Sums of squares for a spin-½ chain with YXY, XZ and ZX terms

Each site n ∈ ℤ has a spin ½, with Pauli matrices Xₙ, Yₙ, Zₙ, and

H = Σₙ [YₙXₙ₊₁Yₙ₊₂ + 1.5 (XₙZₙ₊₁ + ZₙXₙ₊₁)].

Bound the ground-state energy per site, e, by writing H as a constant plus squares.

Bounds are rounded outwards (lower ones down, upper ones up). Gaps come from the printed numbers.

Term by term, e ≥ −4. Anticommuting terms do better, with a term shared among its translates where that helps: (0.75X₁Z₂ + 0.75X₂Z₃)² = 1.125 and (0.75Z₁X₂ + Y₂X₃Y₄ + 0.75Z₂X₃)² = 2.125, so e ≥ −√1.125 − √2.125 ≥ −2.519.

A square A†A has a nonnegative mean, and a Pauli string's lies in [−1, 1]. Write ≃ for equality once summed over translates.
A = 5 + 3Z₁X₂ + 3Z₂X₃ + 2Y₂X₃Y₄ has A†A = 47 + 30Z₁X₂ + 30Z₂X₃ + 20Y₂X₃Y₄ ≃ 47 + 60Z₁X₂ + 20Y₁X₂Y₃.
B = 5 + 3X₂Z₃ + 3X₃Z₄ + 2Y₁X₂Y₃ has B†B = 47 + 30X₂Z₃ + 30X₃Z₄ + 20Y₁X₂Y₃ ≃ 47 + 60X₁Z₂ + 20Y₁X₂Y₃.
The summand of H is then ≃ 0.025 A†A + 0.025 B†B − 2.35, so e ≥ −2.35.

Matrix-product states of bond dimension χ give e ≤ −2.042 (χ = 2), −2.103 (χ = 4) and −2.108 (χ = 8 to 32). From its unrounded means, the best has ⟨A†A⟩ = 4.83 and ⟨B†B⟩ = 4.83. With their weights these contribute 0.121 + 0.121 = 0.242, which up to rounding is its excess over −2.35. The best product state found has −1.500, which puts the correlation energy at about 0.608. Gaps to −2.108 below are fractions of that.

A semidefinite program finds the best squares built from all strings, of limited length, in a window of sites, with leftover terms of H bounded by their size:

most factors | most sites spanned | window | strings | e ≥ | gap | time
1 | 1 | 4 | 13 | −4 | 311% | 0.01 s
1 | 1 | 12 | 37 | −4 | 311% | 0.02 s
2 | 2 | 4 | 40 | −2.279 | 28% | 0.03 s
2 | 2 | 10 | 112 | −2.189 | 13% | 0.3 s
2 | 3 | 6 | 100 | −2.169 | 10% | 0.2 s
3 | 3 | 4 | 112 | −2.250 | 23% | 0.2 s
3 | 3 | 6 | 208 | −2.136 | 4.6% | 2 s
2 | 3 | 10 | 184 | −2.145 | 6.1% | 2 s

So −2.136 ≤ e ≤ −2.108. The lower bound comes from the row (3, 3, 6), by a separate certificate that is not printed. The row (2, 3, 6) falls from −2.169 to −2.193 when the squares may not use Yₙ anywhere, −2.182 without YₙXₙ₊₁, −2.182 without XₙYₙ₊₁, −2.182 without Xₙ, −2.181 without XₙXₙ₊₁, −2.180 without ZₙZₙ₊₁, −2.178 without Zₙ and −2.175 without XₙZₙ₊₁. Other strings, which it uses no more than these, were not tested.

uncertified mean | best row's optimum | trial state
YₙXₙ₊₁Yₙ₊₂ | −0.303 | −0.295
XₙZₙ₊₁ | −0.611 | −0.604
ZₙXₙ₊₁ | −0.611 | −0.604